Barta bounds for the even (2,1) level of charges 1 and 1 in a plane at R = 6

An electron in ℝ² has H = −½Δ − 1/r_A − 1/r_B in atomic units, with A and B fixed 6 apart. With ξ = (r_A+r_B)/6 and η = (r_B−r_A)/6, the even (2,1) state is f(ξ)g(η), where f has 2 nodes and g has one node. We enclose its energy E without any integral.

Bounds are rounded outwards (lower ones down, upper ones up). Gaps come from the printed bounds.

For E = −(1/18)p², 2r_Ar_B(H−E) acts on fg as the sum of
X = −(ξ²−1)∂² − ξ∂ + p²(ξ²−1) − 12ξ and Y = −(1−η²)∂² + η∂ + p²(1−η²).
X's third eigenvalue α and Y's second β grow with p and cancel at this level, so α + β ≥ 0 at some p proves E ≥ −(1/18)p². Barta's inequality, applied between the nodes, keeps them within the ranges of Xf/f and Yg/g for trial functions with the right numbers of nodes. These ratios have poles unless Xf and Yg vanish at the nodes.

From below, take p = 1.695, t = (ξ−1)/(ξ+1) in [0,1), and f = (ξ+1)^(3.04) e^(−1.695ξ)h(t). Then Xf/f has the term (3.39×3.54 − 12)ξ ≥ 0.0006, and the rest is −11.8256 − 7.7216t − [t(1−t)²h″ + (0.5 − 2.7t − 4.58t²)h′]/h. Put h = (t−0.056)(t−0.352)exp(∫v dt) with v ≈ 0.0205 + 0.1262t, which makes Xf vanish at 0.056 and 0.352. That makes the rest
−1.4868 − 0.8800t + 1.5078t² − 0.0590t³ + 0.0267t⁴ − 0.0159t⁵,
whose turning and end values are −1.4868 at t = 0, −1.6165 at 0.30 and −0.9073 at 1. Adding the ξ term's 0.0006, α ≥ −1.616.
Put g = ηexp(∫v dη) with v = 0.65η. Then Yg/g = 2.8730 − 2.8730η² − (1−η²)(0.65 + 0.4225η²) + η(0.65η) − (0.3 − 1.3η²), the last bracket coming from differentiating the factor η. That is
1.9230 − 0.6955η² + 0.4225η⁴,
whose turning and end values are 1.9230 at η = 0, 1.6368 at ±0.91 and 1.6500 at ±1. So β ≥ 1.636, α + β ≥ 0.02, and E ≥ −(1/18)(1.695)² ≥ −0.1597. Here and below, coefficients are shown rounded, but each step and value uses the exact ones.

From above, take p = 1.685, and f = (ξ+1)^(3.0608) e^(−1.685ξ)h(t). Then Xf/f has the term (3.37×3.5608 − 12)ξ ≤ −0.000104, and the rest is −11.8453 − 7.8381t − [t(1−t)²h″ + (0.5 − 2.6184t − 4.6216t²)h′]/h. Put h = (t−0.05713)(t−0.35467)exp(∫v dt) with v ≈ 0.0600 − 0.0050t, which makes Xf vanish at 0.05713 and 0.35467. That makes the rest
−1.7136 + 0.0097t − 0.0139t² − 0.0029t³ + 0.0007t⁴ − (3×10⁻⁵)t⁵,
whose turning and end values are −1.7136 at t = 0, −1.7120 at 0.32 and −1.7201 at 1. Adding the ξ term's −0.000104, α ≤ −1.712.
Put g = ηexp(∫v dη) with v = 0.7098η. Then Yg/g = 2.8392 − 2.8392η² − (1−η²)(0.7098 + 0.5038η²) + η(0.7098η) − (0.4196 − 1.4196η²)
= 1.7098 − 0.5038η² + 0.5038η⁴,
whose turning and end values are 1.7098 at η = 0, 1.5839 at ±0.71 and 1.7098 at ±1. So β ≤ 1.710, α + β ≤ −0.002, and E ≤ −(1/18)(1.685)² ≤ −0.15773.

At p = 1.695, α's floor −1.616 becomes −3.79 with the node 0.056 at 0.046, −16.45 with the node 0.056 at 0.066, −10.11 with the node 0.352 at 0.342 and −2.45 with the node 0.352 at 0.362. At p = 1.695, β's floor 1.636 becomes 1.00 without the coefficient 0.65. Without (ξ+1)^(3.04), Xf/f would fall like −10.305ξ and give no bound.

Tuning p, the nodes and the polynomials in the two exponents, of the listed degrees in t and η, gives these bounds on E. It starts from a fit to the finite-difference results below. The slack is how far the floors lie under α and β at the true p.
degrees | lower | upper | gap/(−E) | slack under α, β | time
2, 0 | −0.166 | −0.138 | 18% | 6×10⁻⁵, 0.7 | 0.1 s
2, 2 | −0.15863 | −0.15776 | 0.55% | 6×10⁻⁵, 0.02 | 0.1 s
3, 4 | −0.158396 | −0.158357 | 0.025% | <10⁻⁶, 0.001 | 70 ms
3, 6 | −0.1583833 | −0.1583812 | 0.0013% | <10⁻⁶, 7×10⁻⁵ | 60 ms
4, 8 | −0.15838252 | −0.15838241 | 6.9×10⁻⁵% | <10⁻⁶, 4×10⁻⁶ | 80 ms

Finite differences, uncertified, give E ≈ −0.158382 and α = −β ≈ −1.655, with f vanishing at t ≈ 0.057 and 0.354.